An electron in a plane with charges 2 and −1 at a separation of 0.1: from a local energy fitted at a few configurations to a proof

An electron moves in the xz plane around two fixed point charges on the z axis: A, of charge 2, at z = −0.05, and B, of charge −1, at z = 0.05. Its distances are a from A and b from B. E is the ground-state energy. In atomic units, without the constant Coulomb energy between A and B,
  H = −∇²/2 + V, with V = 1/b − 2/a.
A large variational calculation gives E ≈ −2.63965 (computed), and the continuum starts at 0. The task is to prove a lower bound without a basis set.

Use the elliptic coordinates λ = 10(a + b) and μ = 10(a − b), and let p = λ² − μ², so that λ ≥ 1, −1 ≤ μ ≤ 1 and V = 60μ/p − 20λ/p. The lowest state is unique and has no nodes, so it is a function of λ and μ. With Δ = ∇²,
  |∇λ|² = 400(λ² − 1)/p, |∇μ|² = 400(1 − μ²)/p, ∇λ·∇μ = 0, Δλ = 400λ/p, Δμ = −400μ/p.

The local energy of φ = exp(−S) is
  W = Hφ/φ = V + ΔS/2 − |∇S|²/2.
For any state ψ of this form, integration by parts gives ⟨ψ|H − W|ψ⟩ = ∫|∇ψ − ψ∇φ/φ|²/2 ≥ 0, so E ≥ inf W (Barta's inequality). Here S must be finite inside the region. It may have cusps, but no kink across a line, which would add a delta function to W. It is easy to choose the coefficients that maximize the lowest W on a sample of configurations, but that proves nothing, since the optimum tends to push W down wherever it is not sampled. So minimize W numerically to find a counterexample, a simple configuration where W is lower, add it to the sample, and optimize again. The coefficients are rounded one at a time, optimizing the rest again. Rounding can lower W a little. The final bound is a round number just below inf W, and its gap to E comes from the printed numbers. Where W can diverge, the constraint is that its leading coefficient is not negative. Limits are for ε → 0⁺.

Take S = αλ + βμ + γ ln(3 + λ) + δ ln(4 − μ), for which
  W = 20(10α − 1)λ/p + 20(3 − 10β)μ/p + 200γλ/(p(3 + λ)) − 200γ(λ² − 1)/(p(3 + λ)²) + 200δμ/(p(4 − μ)) − 200δ(1 − μ²)/(p(4 − μ)²) − 200(α + γ/(3 + λ))²(λ² − 1)/p − 200(1 − μ²)(β − δ/(4 − μ))²/p.
The last two terms of S were picked by scanning about 30 simple ones, with constants sized from the variational wave function. That scan already optimized S over all configurations, and proved E ≥ −2.725 with
  S = 0.1132λ + 0.1515μ + 0.1 ln(3 + λ) − 0.56 ln(4 − μ).
Here the coefficients are found again from a sample, and the known optimum's gap to E sets how finely to round, and when to stop.

Begin with a sample of typical configurations, drawn at random from the variational wave function and moved to the nearest points of a coarse grid:
  λ = 3, μ = 0.5 (0.13 from B): W ≈ −3.429 + 68.57α − 11.43β + 6.349γ + 1.866δ − (13.52α + 2.254γ)² − (4.14β − 1.183δ)²
  λ = 21, μ = −1 (on the axis, 1.0 from A): W = −200α² − 50αγ/3 − 25γ²/72 + 105α/11 + 5β/11 + 5γ/99 − δ/11 − 12/11
  λ = 11, μ = 0.5 (0.53 from B): W ≈ −1.573 + 18.22α − 0.8282β + 0.2873γ + 0.1352δ − (14.1α + 1.007γ)² − (1.115β − 0.3184δ)²
  λ = 3, μ = −1 (on the axis, 0.10 from A): W ≈ −15 + 75α + 25β + 6.944γ − 5δ − (14.14α + 2.357γ)²
  λ = 3, μ = −0.5 (0.13 from A): W ≈ −10.286 + 68.571α + 11.429β + 6.3492γ − 3.3862δ − (13.522α + 2.2537γ)² − (4.1404β − 0.92009δ)²

Round 1. The best coefficients for the sample are about δ = −0.64, γ = −0.36, β = 0.135 and α = 0.12714, and the lowest W in it is then −2.291. That is above the computed E, so W must be lower somewhere else.
A counterexample is λ = 1 + ε, μ = 1 (at B), where
  εW → 100α − 100β + 25γ + 100δ/3 + 20.
With these coefficients that is −11, so W → −∞. Add it to the sample.

Round 2. The best coefficients for the sample are about δ = −0.25, γ = −0.17, β = 0.198 and α = 0.1239, and the lowest W in it is then −2.533. That is above the computed E, so W must be lower somewhere else.
A counterexample is λ = 1, μ = ε − 1 (at A), where
  εW → 100α + 100β + 25γ − 20δ − 40.
With these coefficients that is −7.1, so W → −∞. Add it to the sample.

Round 3. The best coefficients for the sample are about δ = −0.32, γ = 0.016, β = 0.2148 and α = 0.11747, and the lowest W in it is then −2.633. That is above the computed E, so W must be lower somewhere else.
A counterexample is λ = 1, μ = 0 (between A and B, in the midplane), where
  W ≈ −20 + 200α + 50γ − 12.5δ − (14.14β − 3.536δ)².
With these coefficients that is −9.09. Add it to the sample.

Round 4. The best coefficients for the sample are about δ = −0.552, γ = 0.096, β = 0.1528 and α = 0.1129, and the lowest W in it is then −2.660.
A counterexample is λ = 1, μ = −0.9 (between A and B, 0.0050 from A), where
  W ≈ −389.47 + 1052.6α + 947.37β + 263.16γ − 201.67δ − (14.142β − 2.8862δ)².
With these coefficients that is −3.382. Add it to the sample.

Round 5. The best coefficients for the sample are about δ = −0.55, γ = 0.0974, β = 0.1538 and α = 0.11281, and the lowest W in it is then −2.664.
A counterexample is λ = 1, μ = −0.5 (between A and B, 0.025 from A), where
  W = −200β² + 800βδ/9 − 800δ²/81 + 800α/3 + 400β/3 + 200γ/3 − 3200δ/81 − 200/3.
With these coefficients that is −3.093. Add it to the sample.

Round 6. The best coefficients for the sample are about δ = −0.57, γ = 0.1033, β = 0.1482 and α = 0.1124, and the lowest W in it is then −2.668.
A counterexample is λ = 1, μ = −0.8 (between A and B, 0.010 from A), where
  W ≈ −188.889 + 555.556α + 444.444β + 138.889γ − 101.273δ − (14.1421β − 2.94628δ)².
With these coefficients that is −2.757. Add it to the sample.

Round 7. The best coefficients for the sample are about δ = −0.57, γ = 0.104, β = 0.1483 and α = 0.1124, and the lowest W in it is then −2.670.
A counterexample is λ = 6, μ = 1 (on the axis, 0.25 from B), where
  W ≈ −1.7143 + 34.286α − 5.7143β + 1.3404γ + 1.9048δ − (14.142α + 1.5713γ)².
With these coefficients that is −2.727. Add it to the sample.

Round 8. The best coefficients for the sample are about δ = −0.513, γ = 0.108, β = 0.1582 and α = 0.1134, and the lowest W in it is then −2.708.
A counterexample is λ = 6, μ = −1 (on the axis, 0.25 from A), where
  W = −200α² − 400αγ/9 − 200γ²/81 + 240α/7 + 40β/7 + 760γ/567 − 8δ/7 − 36/7.
With these coefficients that is −2.765. Add it to the sample.

Round 9. The best coefficients for the sample are about δ = −0.56, γ = 0.093, β = 0.151 and α = 0.115, and the lowest W in it is then −2.718.
A counterexample is λ = 1, μ = −0.6 (between A and B, 0.020 from A), where
  W ≈ −87.5 + 312.5α + 187.5β + 78.125γ − 50.213δ − (14.142β − 3.0744δ)².
With these coefficients that is −2.743. Add it to the sample.

Round 10. The best coefficients for the sample are about δ = −0.55, γ = 0.095, β = 0.1533 and α = 0.1149, and the lowest W in it is then −2.719.
A counterexample is λ = 7, μ = −0.6 (0.32 from A), where
  W ≈ −3.6184 + 28.783α + 2.4671β + 0.90461γ − 0.66069δ − (14.049α + 1.4049γ)² − (1.6222β − 0.35266δ)².
With these coefficients that is −2.734. Add it to the sample.

Round 11. The best coefficients for the sample are about δ = −0.56, γ = 0.098, β = 0.1513 and α = 0.1138, and the lowest W in it is then −2.722.
No configuration is much lower now. With S = 0.1138λ + 0.1513μ + 0.098 ln(3 + λ) − 0.56 ln(4 − μ), the inequality W ≥ −2.726, with its denominators cleared, was verified rigorously for all configurations by Bernstein subdivision. That proves E ≥ −2.726, which leaves a gap of 0.086 to the computed E. This bound is worse than the −2.725 that the scan had already proved. Without rounding, the lowest W in the sample could reach −2.721 (computed). So no coefficients can give more than about that, and the rest of the gap needs more terms.